Choosing moments to bound the energy of a ring of 8 sites in the Hubbard model

The eight sites have one orbital each, and the eight bonds are 1–2–…–8 and 1–8. The Hamiltonian is H = −t Σ hᵢⱼ + U Σ nᵢ↑nᵢ↓, where hᵢⱼ = Σσ (c†ᵢσ cⱼσ + h.c.) hops along a bond. Here t = 1 and U = 4, so energies are in units of t.

E₀ is the lowest energy of this finite lattice model with eight electrons. Which of 10 families of constraints raise a lower bound on it most cheaply?

Bounds are rounded outwards (lower ones down, upper ones up), and in the table of candidates, shares between 1.5% and 2% are rounded down. Unless stated otherwise, gaps and percentages come from the printed numbers.

The one-electron levels are ±2, ±1.414 (twice) and 0 (twice), so eight free electrons leave an open shell, with two in the two orbitals at 0, at a total of −9.66. With the interaction, the best determinant found, which breaks spin symmetry with |n↑ − n↓| up to 0.77, gives E₀ ≤ −3.7485, and a Lanczos vector of spin 0 over 4900 determinants gives E₀ ≤ −4.6035. Their difference, 0.8550, serves as the correlation energy.

A ground state makes the matrix ⟨A†B⟩ positive semidefinite for A, B in any list of operators, and has ⟨A†(Σnᵢ − 8)⟩ = 0, so the least ⟨H⟩ under these conditions is a lower bound. The first list has 1, cᵢσ, nᵢ, nᵢ↑nᵢ↓, cᵢ↑cᵢ↓, the spins Sᵢ and their adjoints. Averaging over spin rotations, particle–hole conjugation and the 16 permutations of the sites that preserve H leaves 19 unknown moments, and the bound is −9.6569, which up to rounding is no better than dropping the interaction. No state has the optimal moments found. They make site 1 empty, single and double with probabilities p₀ = 0.000, p₁ = 1.000 and p₂ = 0.000, for which Cauchy–Schwarz limits √(⟨h₁₂⟩² + ⟨h₁₈⟩²) to √(8p₁)(√p₀ + √p₂) = 0.00, yet they have √(1.207² + 1.207²) = 1.71.

At site 1 the equations of motion are
  [c₁↑, H] = −c₂↑ − c₈↑ + 4n₁↓c₁↑,
  [n₁↓c₁↑, H] = 4n₁↓c₁↑ − (n₁↓c₂↑ − S⁻₁c₂↓ + c†₂↓c₁↑c₁↓) − (n₁↓c₈↑ − S⁻₁c₈↓ + c†₈↓c₁↑c₁↓).
They suggest some of these 10 candidates, each taken together with adjoints, spin-rotated images and i ↔ j:
- Hubbard operators: nᵢ↓cᵢ↑ on the 8 sites
- bond hops: c†ᵢσ cⱼσ′ on the 8 bonds
- bond pairs: cᵢσ cⱼσ′ on the 8 bonds
- spin-dressed electrons: Sᶻᵢcⱼ↑ + S⁻ᵢcⱼ↓ on the 8 bonds
- charge-dressed electrons: nᵢcⱼ↑ on the 8 bonds
- spin-3/2 operators: S⁺ᵢcⱼ↓ on the 8 bonds
- assisted hops: Σσ (nᵢ,−σ − ½)c†ᵢσ cⱼσ on the 8 bonds
- distant spin dressings: Sᶻᵢcₖ↑ + S⁻ᵢcₖ↓ on the 8 pairs i, k two bonds apart
- three-site operators: the spin-½ parts of c†cc, one factor per site, on the 8 connected triples
- three-site density matrices: ρ ⪰ 0 on the 8 connected triples

Each round tries every candidate left. The table gives the share of the remaining gap that it closes, and in brackets the moments that it adds. Of those that close at least 2% and a third of the round's largest share, the best per added moment is kept. A row ends when its family is kept. We stop after six rounds. Figures for sets whose bounds aren't printed use unrounded values.

candidate | round 1 | round 2 | round 3 | round 4 | round 5 | round 6
Hubbard operators | 84% (4)
bond hops | 81% (18) | 0% (18) | 17% (17) | 0% (17) | 0% (16) | 1.5% (6)
bond pairs | 50% (8) | 0% (8) | 0% (7) | 0% (7) | 0% (7) | 2% (2)
spin-dressed electrons | 0% (9) | 57% (11)
charge-dressed electrons | 58% (9) | 15% (11) | 3% (16) | 1% (16) | 2% (20) | 10% (30)
spin-3/2 operators | 0% (7) | 0% (6) | 32% (4)
assisted hops | 44% (28) | 0% (27) | 0% (27) | 0% (27) | 0% (27) | 0.3% (23)
distant spin dressings | 0% (9) | 36% (12) | 39% (18) | 11% (16)
three-site operators | 0% (47) | 13% (54) | 43% (70) | 16% (69) | 20% (85)
three-site density matrices | 79% (24) | 25% (22) | 35% (19) | 5% (19) | 1% (18) | 4% (12)

round | added | moments | largest block | seconds for the kept set | E₀ ≥ | gap/correlation energy
1 | Hubbard operators | 23 | 4 | 0.02 | −5.4004 | 93%
2 | spin-dressed electrons | 34 | 8 | 0.03 | −4.9453 | 40%
3 | spin-3/2 operators | 38 | 8 | 0.05 | −4.8374 | 27%
4 | distant spin dressings | 54 | 12 | 0.05 | −4.8123 | 24%
5 | three-site operators | 139 | 24 | 0.1 | −4.7702 | 19%
6 | charge-dressed electrons | 169 | 28 | 0.2 | −4.7534 | 18%

The spin-dressed electrons work together with the Hubbard operators: they raise the bound by under 0.001 in round 1, but by 0.4551 in round 2. Once the Hubbard operators are in, the gain from bond hops falls from 4.092 to under 0.001. Leaving one family out of the final set multiplies its gap by 2.4 (Hubbard operators), 2.1 (spin-dressed electrons), 1.00 (spin-3/2 operators), 1.09 (distant spin dressings), 1.36 (three-site operators) and 1.11 (charge-dressed electrons).

Here are some uncertified moments of the optima found, beside the symmetry-averaged trial state's. Spin correlations are left out where the energy needn't fix them yet.

moment | round 1 | round 2 | round 6 | trial state
⟨n₁↑n₁↓⟩ | 0.087 | 0.090 | 0.093 | 0.095
⟨h₁₂⟩ | 1.025 | 0.978 | 0.966 | 0.955
⟨S₁·S₂⟩ | – | −0.416 | −0.355 | −0.340

With the multipliers checked in interval arithmetic, the families kept give −4.7534 ≤ E₀ ≤ −4.6035. For other values of U, here is the bracket with the first list and Hubbard operators, and the share of it that one more family closes.

U | −8 | −2 | 1 | 2 | 8 | 16
E₀ ≤ | −34.666 | −14.568 | −7.952 | −6.568 | −2.666 | −1.391
E₀ ≥ | −35.455 | −15.124 | −8.276 | −7.124 | −3.455 | −1.915
bond hops | 0% | 0% | 0% | 0% | 0% | 0%
bond pairs | 0% | 0% | 0% | 0% | 0% | 0%
spin-dressed electrons | 11% | 10% | 66% | 63% | 55% | 56%
charge-dressed electrons | 18% | 10% | 4% | 8% | 19% | 16%
spin-3/2 operators | 0% | 0% | 0% | 0% | 0% | 0%
assisted hops | 0% | 0% | 0% | 0% | 0% | 0%
distant spin dressings | 3% | 25% | 53% | 47% | 22% | 10%
three-site operators | 12% | 9% | 4% | 9% | 11% | 5%
three-site density matrices | 45% | 12% | 4% | 12% | 45% | 62%